A polyomino of 13 squares in the magnetic field B = 1.5

· ■ ■ · ·
■ ■ ■ ■ ·
■ ■ ■ ■ ■
■ ■ · · ·

These unit squares have the origin at the picture's lower left corner. Bound the lowest eigenvalue λ₁ of the continuum (−i∇ − A)², with curl A = B and hard walls.

Bounds, including that on |A|, are rounded outwards (lower ones down, upper ones up). Percentages come from the printed bounds.

The flux is 1.5×13/2π = 3.10 quanta. Take A = B(−0.6y + 1.1, 0.4x − 0.8).

hull corner | A/B | squared
(3, 4) | (−1.3, 0.4) | 1.85
(1, 4) | (−1.3, −0.4) | 1.85
(0, 3) | (−0.7, −0.8) | 1.13
(0, 0) | (1.1, −0.8) | 1.85
(2, 0) | (1.1, 0) | 1.21
(5, 1) | (0.5, 1.2) | 1.69
(5, 2) | (−0.1, 1.2) | 1.45

So |A| ≤ 1.37B, and by the triangle inequality no √λₙ moves faster than 1.37 per unit of B. If the bound so carried for level n exceeds Ritz value n − 1, Lehmann–Goerisch restores tight lower bounds below n. Each step thus spends at least one level. At B = 0, where Lehmann–Goerisch starts the chain from Liu's bound on a higher level, 2.0322 ≤ λ₁ ≤ 2.0325. Each row carries one bound to the next field, checks it against the Ritz value below it, and encloses λ₁ there.

at the old B | new B | carried bound | Ritz | λ₁
λ₂₁ ≥ 26.71 | 0.04 | (√26.71 − 0.0548)² ≥ 26.14 | λ₂₀ ≤ 25.87 | 2.032 to 2.033
λ₂₀ ≥ 25.67 | 0.11 | (√25.67 − 0.0959)² ≥ 24.70 | λ₁₉ ≤ 24.44 | 2.034 to 2.035
λ₁₉ ≥ 24.25 | 0.17 | (√24.25 − 0.0822)² ≥ 23.44 | λ₁₈ ≤ 23.27 | 2.036 to 2.037
λ₁₈ ≥ 23.05 | 0.23 | (√23.05 − 0.0822)² ≥ 22.26 | λ₁₇ ≤ 22.10 | 2.040 to 2.041
λ₁₇ ≥ 21.91 | 0.29 | (√21.91 − 0.0822)² ≥ 21.14 | λ₁₆ ≤ 20.97 | 2.045 to 2.046
λ₁₆ ≥ 20.85 | 0.38 | (√20.85 − 0.1233)² ≥ 19.73 | λ₁₅ ≤ 19.63 | 2.054 to 2.055
λ₁₅ ≥ 19.60 | 0.45 | (√19.60 − 0.0959)² ≥ 18.76 | λ₁₄ ≤ 18.61 | 2.063 to 2.064
λ₁₄ ≥ 18.45 | 0.51 | (√18.45 − 0.0822)² ≥ 17.75 | λ₁₃ ≤ 17.65 | 2.072 to 2.073
λ₁₃ ≥ 17.56 | 0.65 | (√17.56 − 0.1918)² ≥ 15.98 | λ₁₂ ≤ 15.87 | 2.097 to 2.098
λ₁₂ ≥ 15.78 | 0.7 | (√15.78 − 0.0685)² ≥ 15.24 | λ₁₁ ≤ 15.11 | 2.107 to 2.108
λ₁₁ ≥ 15.06 | 0.82 | (√15.06 − 0.1644)² ≥ 13.81 | λ₁₀ ≤ 13.68 | 2.135 to 2.136
λ₁₀ ≥ 13.65 | 0.91 | (√13.65 − 0.1233)² ≥ 12.75 | λ₉ ≤ 12.63 | 2.159 to 2.160
λ₉ ≥ 12.56 | 0.96 | (√12.56 − 0.0685)² ≥ 12.07 | λ₈ ≤ 11.97 | 2.173 to 2.174
λ₈ ≥ 11.91 | 1.1 | (√11.91 − 0.1918)² ≥ 10.62 | λ₇ ≤ 10.48 | 2.216 to 2.218
λ₇ ≥ 10.43 | 1.16 | (√10.43 − 0.0822)² ≥ 9.905 | λ₆ ≤ 9.756 | 2.237 to 2.238
λ₆ ≥ 9.700 | 1.37 | (√9.700 − 0.2877)² ≥ 7.990 | λ₅ ≤ 7.884 | 2.316 to 2.317
λ₅ ≥ 7.840 | 1.5 | (√7.840 − 0.1781)² ≥ 6.874 | λ₄ ≤ 6.696 | 2.37178 to 2.37211

After 17 steps with 1766 quintic functions (7.0 s), 2.37178 ≤ λ₁ ≤ 2.37211, a width of 0.097% of the magnetic shift, which is about 2.37211 − 2.0322 = 0.33991. Also 3.689 ≤ λ₂ ≤ 3.690 and 5.193 ≤ λ₃ ≤ 5.195. The Landau bound λ₁ ≥ B reaches 63% of λ₁, and the diamagnetic bound, which is the field-free 2.0322, reaches 86%. Uncertified, the field-free state has the position covariance C ≈ [0.450, 0.100; 0.100, 0.340], so its shift B² det C/tr C ≈ 0.407 in the best linear gauge is 1.20 times the true one.